Stretching zero-point energy of bromodifluoroamine

Consider the 3 bonds of bromodifluoroamine (SMILES FN(F)Br), leaving out all other motion: 1 is N–Br (1.962 Å, a = 1.66 Å⁻¹); 2 and 3 are N–F (1.386 Å, a = 2.16 Å⁻¹). With Δrᵢ a bond's extension and aᵢ its Morse parameter, let xᵢ = aᵢΔrᵢ ∈ ℝ, pᵢ = −i∂/∂xᵢ and yᵢ = 1 − exp(−xᵢ). Wilson's kinetic matrix and B3LYP/def2-TZVPP force constants, rounded and without couplings under 0.4%, give symmetric matrices g and f. In cm⁻¹, H = p·gp + y·fy, with

p·gp = 3.91p₁² + 9.76(p₂² + p₃²) − 2.2(p₁p₂ + p₁p₃) − 2.3p₂p₃,
y·fy = 16600y₁² + 21900(y₂² + y₃²) + 8200(y₁y₂ + y₁y₃) + 9400y₂y₃.

Bound its lowest eigenvalue E. All claims are about this model, not about experiment.

Bounds, including any figure marked "at least", are rounded outwards (lower ones down, upper ones up); within lower bounds, ε and d·η/2 are rounded up, and the bonds' energies down, while the full N is shrunk slightly. The percentages below come from the printed numbers.

Uncoupled, each bond would be a Morse oscillator with energy √(gᵢᵢfᵢᵢ) − gᵢᵢ/4, in all 253.789 + 2·459.885 = 1173.559. Since |2gᵢⱼpᵢpⱼ| ≤ ε(gᵢᵢpᵢ² + gⱼⱼpⱼ²) for ε = |gᵢⱼ|/√(gᵢᵢgⱼⱼ), and likewise for f, paying for the cross terms leaves the shares (0.642, 0.703, 0.703) of the gᵢᵢ and (0.568, 0.569, 0.569) of the fᵢᵢ. So E ≥ 153.21 + 2·290.68 = 734.57, and with one quantum in bond 1 the next level is at least 1037.24.

Completing a square with any vector field F(x) gives p·gp ≥ div F − F·g⁻¹F. Take F = N(y − η) for a matrix N with diagonal d, so that div F = Σdᵢ(1 − yᵢ), and put η = f⁻¹d/2. What remains is a quadratic form, and

E ≥ tr N − d·η/2 whenever f − Nᵀg⁻¹N ⪰ 0.

For N = diag(244.7, 433.1, 433.1) that matrix has the pivots 99.8, 203, 13.8, and E ≥ 1110.9 − 3.73. The choice N = √(gf) makes the matrix vanish. Its trace is half the sum of the harmonic frequencies 484.5, 866.4, 932.1, which before their rounding is at least 1141.48. It has d = (238.30, 451.60, 451.60) and η = (0.00323, 0.00799, 0.00799), whose unrounded values give d·η/2 ≤ 4.00. A rounded version that passes the test exactly is N = [238.29, −18.68, −18.68; 24.06, 451.59, 18.41; 24.06, 18.41, 451.59], which gives 1137.47.

From above, take the product of exp(−bᵢ(1 − mᵢ)xᵢ + bᵢyᵢ), with b = (65.16, 47.37, 47.37) and means ⟨y⟩ = m = (0.00366, 0.00813, 0.00813). Its energy is 585.49 (kinetic) + 585.47 (variances) + 4.23 (m·fm). Ritz's method multiplies it by polynomials in y. Each distance below is to the best opposite bound, 1137.48 or 1137.64, relative to the anharmonic correction 4.00.

method | bound | distance | time
N diagonal | ≥ 1107.17 | 762% | 30 ms
N full (9 entries) | ≥ 1137.48 | 4.0% | 4 ms
degree 0 (1 function) | ≤ 1175.2 | 943% | 20 ms
degree 2 (10 functions) | ≤ 1139.6 | 53% | 30 ms
degree 4 (35 functions) | ≤ 1137.76 | 7.0% | 30 ms
degree 6 (84 functions) | ≤ 1137.65 | 4.3% | 30 ms
degree 8 (165 functions) | ≤ 1137.64 | 4.0% | 40 ms

Temple's inequality cannot start, since 1037.24 is 100 below the trial energy. So 1137.48 ≤ E ≤ 1137.64 for bromodifluoroamine, and the uncoupled value is too high by at least 35.

Forcing some entries of N to zero, and maximizing its trace again, shows what the 2 kinds of pair with the largest |NᵢⱼNⱼᵢ| are worth; the loss is the fall in the lower bound. Couplings are relative to the geometric mean of the diagonal, and the correlation of the y's is the Ritz state's.

pairs | bonds | in g | in f | correlation | loss
(1,2) (1,3) | N–Br, N–F | −0.178 | 0.215 | −0.168 | 5.4
(2,3) | N–F, N–F | −0.118 | 0.215 | −0.149 | 22

Gaps and ratios use the printed bounds unless stated. Intermediate decimals and uncertified values are each rounded from full precision. The final lower bound is that of the full N, kept to eight decimals. The rounded N that is printed proves less.